Relaxation rate of a kinetically constrained three-state chain

In equilibrium the sites of an infinite chain independently hold 0, 1 or 2, with probabilities 1/6, 1/2 and 1/3. Site i is redrawn at rate 1 in the surroundings 0·1, 1·1, 2·1, 2·2 and at rate 2 in the surroundings 0·2, 2·0 (the dot is site i), and is frozen otherwise. Bound the generator's gap Δ.

All bounds are rounded outwards (lower ones down, upper ones up). The percentage width comes from the printed bounds.

Minus the generator is H = Σhᵢ, where hᵢ = g(1 − average over site i), and the rate g depends on the context, which is written with a dot for that site. A site with 1 on its right is always mobile, so that string can spread to free any site, and only constants are invariant.

On 2 free sites (in parentheses) between fixed ones, the slowest blocks of H are
1(00,01,02,10,11,12,20,21,22)1: [[5,−3,−2,0,0,0,0,0,0], [−1,8,−2,0,−3,0,0,−2,0], [−1,−3,4,0,0,0,0,0,0], [0,0,0,5,−3,−2,0,0,0], [0,−1,0,−1,6,−2,0,−2,0], [0,0,0,−1,−3,4,0,0,0], [0,0,0,0,0,0,5,−3,−2], [0,−1,0,0,−3,0,−1,7,−2], [0,0,0,0,0,0,−1,−3,4]]/6, characteristic polynomial x(x − 1)⁴(2x² − 4x + 1)², eigenvalues 0, (2 − √2)/2 (×2), 1 (×4), (2 + √2)/2 (×2)
2(00,01,02,10,11,12,20,21,22)0: [[10,0,0,−6,0,0,−4,0,0], [0,5,0,0,−3,0,0,−2,0], [0,0,5,0,0,−3,0,0,−2], [−2,0,0,6,0,0,−4,0,0], [0,−1,0,0,3,0,0,−2,0], [0,0,−1,0,0,3,0,0,−2], [−2,0,0,−6,0,0,18,−6,−4], [0,−1,0,0,−3,0,−2,10,−4], [0,0,−1,0,0,−3,−2,−6,12]]/6, characteristic polynomial x(3x − 1)(x − 1)²(x − 2)(3x² − 9x + 2)(3x² − 14x + 12), eigenvalues 0, (9 − √57)/6, 1/3, 1 (×2), (7 − √13)/3, …

Upper bounds. A test function Σₓe^(ikx)uₓ gives Δ ≤ f/S, its Dirichlet form over its variance, per site. Below, [w] is 1 where the string w occurs and 0 elsewhere. For u = [12] at k = π, f sums probability × rate × |change|² over one direction of each move that contributes: 0(1→0)2 1/36 × 1/3 × 1; 0(2→1)2 1/54 × 1 × 1; 1(2→0)1 1/12 × 1/6 × 1; 1(2→1)1 1/12 × 1/2 × 1; 2(1→0)2 1/18 × 1/6 × 1; 2(2→1)2 1/27 × 1/2 × 1. S is the Fourier sum of the covariances at all distances. The best few distinct bounds from each length of string, with k the best multiple of π/2 or π/3 for each u:
u | mean | covariance at distance 0, 1, … | k | S | f | Δ ≤
[0] | 1/6 | 5/36 | 0 | 5/36 | 25/216 | 5/6
[10] | 1/12 | 11/144, −1/144 | π | 13/144 | 1/16 | 9/13
[12] | 1/6 | 5/36, −1/36 | π | 7/36 | 1/9 | 4/7
[110] | 1/24 | 23/576, −1/576, −1/576 | π | 23/576 | 5/144 | 20/23
[112] | 1/12 | 11/144, −1/144, −1/144 | π | 11/144 | 1/18 | 8/11
Optimizing u on 1, 2, 3, 4, 5 sites (2, 6, 18, 54, 162 parameters, 0.1 s) gives Δ ≤ 5/6, 0.410, 0.247, 0.232, 0.231 at k = 0, π, π, π, π.

Lower bounds. Let εₘ be the least nonzero level of m consecutive terms with the worst fixed boundary. Terms more than 1 apart commute, so their products are ≥ 0, and ‖h‖ ≤ 2. Squaring the block and adding its translates, as Knabe did, then gives Δ ≥ (mεₘ − 2)/(m − 1), which no length below makes positive. More flexibly, a semidefinite program makes Σᵢⱼhᵢhⱼ/(m − |i − j|) − γΣhᵢ/m + Y⊗1 − 1⊗Y ≥ 0 on the block, where Y acts on the excited states of m − 1 terms, within each class of strings that they connect. Over all translates Y cancels and only distant products are missing, so H² ≥ γH and Δ ≥ γ.
m | largest matrix | εₘ ≥ | that boundary | unknowns in Y | γ | seconds
2 | 9 | 0.2416 | 2…0 | 18 | fails (≈ −0.68) | 0.03
3 | 27 | 0.0781 | 1…0 | 260 | fails (≈ −0.022) | 0.09
4 | 81 | 0.0847 | 1…0 | 3009 | 0.0517 | 7
5 | 243 | 0.0748 | 2…0 | – | not run | 0.2

What mattered at m = 4. Each version of that inequality is limited by a worst block state (uncertified), whose products at distance 0, 1, … add up to about the best γ, in units of its energy. With Y = 0 it has 16, 41, 38, 5% of its energy on successive terms, whereas Y forces equal shares.
version | % of its energy in the leading contexts | products by distance | γ
Y = 0 | 2·0: 79, 1·1: 16, 2·2: 2, 2·1: 2, the rest: 1 | 1.795, −2.302, 0.072, 0.002 | none
no products beyond distance 1 | 2·0: 76, 2·2: 12, 1·1: 6, 0·2: 3, the rest: 3 | 1.792, −2.026 | none
full | 2·0: 80, 1·1: 7, 2·2: 6, 0·1: 3, the rest: 4 | 1.8133, −1.9597, 0.1877, 0.0104 | 0.0517

So 0.0517 ≤ Δ ≤ 0.231, a width of 78% of the upper bound.